The vorticity at which a superconducting disc nucleates in a non-uniform field

The linearized Ginzburg–Landau operator H = (−i∇ − A)² + 4r² acts on the continuum disc r < 1, with ∂ψ/∂r = −½ψ at r = 1. The field is B = 4 − 4r², plus a line of 2/3 flux quanta at the centre, where ψ vanishes, so A_φ = (2/3)/r + 2r − r³. Which angular factor e^(imφ) has the lowest level E, and what is E?

Bounds, including those on the potential, are rounded outwards (lower ones down, upper ones up). Gaps come from the printed numbers.

The enclosed flux is Φ = 2/3 + 2r² − r⁴ quanta, and sector m has the potential (m − Φ)²/r² + 4r². Since 2/3 ≤ Φ ≤ 5/3, any m < 0 or m > 2 has a higher potential everywhere than the nearer of those two, and can't be lowest. Put x = r² and write the radial function as r^|m − 2/3| f(x). For f > 0 obeying the boundary conditions, a sector's lowest level lies within the range of Hf/f (Barta). When its numerator and denominator are expanded in x^j(1 − x)^(n − j), with n the larger degree, Hf/f is a weighted mean of the ratios of their coefficients. Numerical solutions suggest separating the sectors at 5.2.

The potential alone exceeds 5.8 for m = 0.

m = 1: Hf = [−12x f″ − 16f′ − (4 − 26x + 12x² − 3x³)f]/3, with f′(1) = −(5/12)f(1).
  f = 20 − 11x + 3x², f′ = −11 + 6x,
  Hf/f = (96 + 396x − 538x² + 270x³ − 69x⁴ + 9x⁵)/(60 − 33x + 9x²).
The ratios are 96/60 ≈ 1.60, 876/267 ≈ 3.28, 2006/477 ≈ 4.21, 1992/429 ≈ 4.64, 921/195 ≈ 4.72, 164/36 ≈ 4.56, all below 5.2.

m = 2: Hf = [−12x f″ − 28f′ − (16 − 32x + 12x² − 3x³)f]/3, with f′(1) = −(11/12)f(1).
  f = 35 − 40x + 22x² − 5x³, f′ = −40 + 44x − 15x²,
  Hf/f = (560 − 1272x² + 1369x³ − 544x⁴ + 126x⁵ − 15x⁶)/(105 − 120x + 66x² − 15x³).
The ratios are 560/105 ≈ 5.33, 3360/510 ≈ 6.59, 7128/1041 ≈ 6.85, 7481/1149 ≈ 6.51, 4331/726 ≈ 5.97, 1417/249 ≈ 5.69, 224/36 ≈ 6.22, all above 5.2.

So the ground state has m = 1. Polynomials fitted to flatten Hf/f about the numerical energies, checked exactly, for it and for m = 2, which lies about 2.46 higher:
degree | E ≥ | E ≤ | m = 2 level ≥ | ≤ | E's gap/splitting | seconds
3 | 3.52 | 3.92 | 5.78 | 6.57 | 0.16 | 0.01
4 | 3.725 | 3.783 | 6.15 | 6.28 | 0.024 | 0.02
6 | 3.75608 | 3.75688 | 6.2169 | 6.2185 | 3.3e-4 | 0.02
8 | 3.7564868 | 3.7564934 | 6.217706 | 6.217719 | 2.7e-6 | 0.03

The candidate sectors' lowest levels are about 8.245 (m = 0), 3.756 (m = 1) and 6.218 (m = 2). The commutator bound H ≥ B + 4r² would claim 4, which is false here: it omits a boundary term.

The lowest sector as B is scaled, with the flux line fixed:
factor | m | lower | upper
0.3 | 1 | 3.6406 | 3.6407
0.55 | 1 | 3.5813 | 3.5814
0.85 | 1 | 3.6583 | 3.6584
1 | 1 | 3.7564 | 3.7565
1.1 | 1 | 3.8436 | 3.8437
So E is lower at factor 0.55 than at 0.3, although the field is stronger.